Rabi model with a Kerr term: lowest level of a sector

A doublet (σz = ±1, σ₊ = σ₋† = |↑⟩⟨↓|) couples to an untruncated oscillator a. In units of a's quantum,
H = a†a + 0.5σz + 0.05a†²a² + 1.5(a + a†)(σ₊ + σ₋).
Enclose the lowest energy E among the states that H connects to |0,↓⟩ (no quanta).

Bounds are rounded outwards (lower ones down, upper ones up). Gaps, misses and percentage errors come from the printed numbers.

aσ₊ annihilates |0,↓⟩, and a†σ₊ and a†σ₋ alternately generate |0,↓⟩, |1,↑⟩, |2,↓⟩, |3,↑⟩, |4,↓⟩, …. In this chain d(n) = ⟨n|H|n⟩ and β(n) = ⟨n−1|H|n⟩², counting sites from 0.
|2j,↓⟩: d(2j) = 2j − 0.5 + 0.05(2j)(2j−1) = 0.2j² + 1.9j − 0.5, β(2j) = 2.25(2j).
|2j+1,↑⟩: d(2j+1) = (2j+1) + 0.5 + 0.05(2j+1)(2j) = 0.2j² + 2.1j + 1.5, β(2j+1) = 2.25(2j+1).
Thus d = −0.5, 1.5, 1.6, 3.8, 4.1, 6.5, 7, 9.6, … and β = 0, 2.25, 4.5, 6.75, 9, 11.25, 13.5, 15.75, ….

For any weight q > 0, a link can lower the energy by at most qψ(n)² + (β/q)ψ(n−1)², by a completed square. So H ≥ diag R, with R(n) = d(n) − q(n) − β(n+1)/q(n+1) and q(0) = 0. The weights q(2j) = 2j and q(2j+1) = 1.25(2j+1) give
R(2j) = 0.2j² + 1.9j − 0.5 − 2j − 1.8 = 0.2j² − 0.1j − 2.3,
R(2j+1) = 0.2j² + 2.1j + 1.5 − 1.25(2j+1) − 2.25 = 0.2j² − 0.4j − 2.
So R = −2.3, −2, −2.2, −2.2, −1.7, … and E ≥ R(0) = −2.3.

Now keep sites 0 to 8 exact. For the tail, q(2j) = 1.2(2j) and q(2j+1) = 1.2(2j+1) give
R(2j) = 0.2j² + 1.9j − 0.5 − 1.2(2j) − 1.875 = 0.2j² − 0.5j − 2.375,
R(2j+1) = 0.2j² + 2.1j + 1.5 − 1.2(2j+1) − 1.875 = 0.2j² − 0.3j − 1.575.
Beyond site 8, R(n) ≥ R(10) = 0.125 ≥ x = −2.123, so there the pivots of H − x, eliminated inwards by p(n) = d(n) − x − β(n+1)/p(n+1), are at least q(n). From q(9) = 10.8, rounding down:
p(8): 12.423 − 20.25/10.8 → 10.548
p(7): 11.723 − 18/10.548 → 10.016
p(6): 9.123 − 15.75/10.016 → 7.55
p(5): 8.623 − 13.5/7.55 → 6.834
p(4): 6.223 − 11.25/6.834 → 4.576
p(3): 5.923 − 9/4.576 → 3.956
p(2): 3.723 − 6.75/3.956 → 2.016
p(1): 3.623 − 4.5/2.016 → 1.39
p(0): 1.623 − 2.25/1.39 → 0.004
All are positive, so E ≥ −2.123. The state ψ = (44, −47, 50, −33, 22, −11, 5, −2, 1) has Σψ² = 8369 and Σdψ² = −968 + 3313.5 + 4000 + 4138.2 + 1984.4 + 786.5 + 175 + 38.4 + 10.3 = 13478.3, and the links subtract 2(2068√2.25 + 2350√4.5 + 1650√6.75 + 726√9 + 242√11.25 + 55√13.5 + 10√15.75 + 2√18) ≥ 31227.7, so ⟨H⟩ ≤ (13478.3 − 31227.7)/8369 ≤ −2.12.

The coupling lowers the level by S = d(0) − E ≈ 1.62. Each row is a separate certificate, whose pivots keep more digits than the worked ones.
last site kept | lower (pivots) | upper (chain cut there) | gap/S | time
1 | −2.68 (tail) | −1.30 | 0.85 | 3 ms
2 | −2.58 (tail) | −1.71 | 0.54 | 3 ms
4 | −2.136 | −2.059 | 0.048 | 4 ms
7 | −2.12156 | −2.12077 | 4.9e-4 | 4 ms
9 | −2.121445 | −2.121430 | 9.3e-6 | 3 ms
12 | −2.1214412307 | −2.1214412217 | 5.6e-9 | 3 ms
(tail): set by the least R further out.

The bound −2.3 misses by 11% of S, of which 93.1% is ⟨R⟩ − R(0) and 6.9% the dropped squares. Uncertified, ⟨a†a⟩ ≈ 1.56 and ⟨σz⟩ ≈ −0.176.

Second-order perturbation theory about site 0 gives −0.5 − 2.25/2 ≈ −1.625, which is too high by 31% of S. Fourth order adds (2.25/2²)(2.25/2 − 4.5/2.1) ≈ −0.573, and the sum, −2.198, is too low by 4.7% of S. Without the odd links (rotating-wave approximation) the lowest level is in the pair |1,↑⟩, |2,↓⟩, at 1.55 − √(0.05² + 4.5) ≈ −0.5719, which is too high by 96% of S.

With the couplings scaled by λ, new round weights, and the miss and S taken from each row's upper bound:
λ | bound from the least R | E | its miss/S
0.25 | −0.6125 | [−0.5727, −0.5726] | 55%
0.5 | −0.950 | [−0.820, −0.819] | 41%
1.5 | −4.700 | [−4.376, −4.375] | 8.4%
2 | −7.625 | [−7.255, −7.254] | 5.5%
3 | −15.50 | [−14.42, −14.41] | 7.8%